Temple and Schur bounds for Cu₄Mn as a square pyramid

Sites 1, 2, 3, 4 are Cu²⁺ (s = 1/2); site 5 is Mn²⁺ (s = 5/2). H = Σ J Sᵢ·Sⱼ over 8 bonds (model values, cm⁻¹):
J = 40 on 1–2, 1–4, 3–4
J = 35 on 2–3
J = 30 on 1–5, 2–5, 4–5
J = 26 on 3–5
Bound E(S), the lowest energy of total spin S, and find the ground state's spin.

Bounds are rounded outwards (lower ones down, upper ones up), and the terms of Schur's sum are rounded up. Errors and differences come from the printed numbers.

With S(…) summing spins, H is H₀ = 40 S(1,3)·S(2,4) + 30 S(1,2,3,4)·S₅ plus V = −5 S₂·S₃ − 4 S₃·S₅. If S(1,3), S(2,4) and S(1,2,3,4) have spins a, b and c, H₀ has Kambe's levels ε = −20 a(a+1) − 20 b(b+1) + 5 c(c+1) + 15 S(S+1) − 131.25. Piece by piece,
  −5 S₂·S₃ ≥ −5×(1/2)×(1/2) = −1.25
  −4 S₃·S₅ ≥ −4×(1/2)×(5/2) = −5
So V ≥ −1.25 − 5 = −6.25.

By Weyl, a sector's nth level is at least its nth ε − 6.25; ρ is this bound for n = 2. Its first Kambe state has ⟨H⟩ = η ≥ E, where each bond of V adds J × projection factors × the dot product of the groups it joins. V's squared elements w to other states follow from 6j symbols, and only nonzero ones are listed. Temple gives E ≥ η − Σw/(ρ − η) if η < ρ. The Schur complement gives E ≥ L if L < ρ and Σ w/(ε − 6.25 − L) ≤ η − L.

S = 3/2, 4 multiplets: (a, b, c) = (1, 1, 1) at ε = −145, (1, 1, 2) at −125, (0, 1, 1) at −105, (1, 0, 1) at −105.
  η = −145 − 5×(1/2)×(1/2)×(−1) − 4×(1/4)×(−7/2) = −140.25, and ρ = −131.25.
  To (1, 1, 2) at −125: w = 4²×21/64 = 5.25
  To (0, 1, 1) at −105: w = (−2×5 + 7×4)²×1/32 = 10.125
  To (1, 0, 1) at −105: w = 5²×1/8 = 3.125
  Temple: E ≥ −140.25 − 18.5/9 ≥ −142.306.
  Schur: L = −141.219 works, as 5.25/9.969 + 10.125/29.969 + 3.125/29.969 ≤ 0.5267 + 0.3379 + 0.1043 = 0.9689 ≤ 0.969.

S = 1/2, 1 multiplet: (a, b, c) = (1, 1, 2) at ε = −170.
  η = −170 − 5×(1/2)×(1/2) − 4×(1/4)×(−7) = −164.25, which is E.

Diagonalization certifies −140.9491 ≤ E(3/2) ≤ −140.9490. Errors from that upper end, relative to η − E ≈ −140.25 + 140.949 = 0.699, with Schur and Ritz keeping the lowest Kambe states exactly:
  Weyl: ≥ −151.25 (1474%)
  Temple: ≥ −142.306 (194%)
  1 state: ≥ −141.219 (39%), ≤ −140.25 (100%)
  2 states: ≥ −141.044 (14%), ≤ −140.515 (62%)
With the true second level, about −120.97, in place of ρ, Temple's formula would give −140.25 − 18.5/19.28 ≈ −141.210, an error of 37%.

For other spins Weyl gives E(5/2) ≥ −86.25 from (1, 1, 0), E(7/2) ≥ 28.75 from (1, 1, 1), E(9/2) ≥ 183.75 from (1, 1, 2). So S = 1/2 is lowest, by between −140.9491 + 164.25 = 23.3009 and −140.949 + 164.25 = 23.301 cm⁻¹.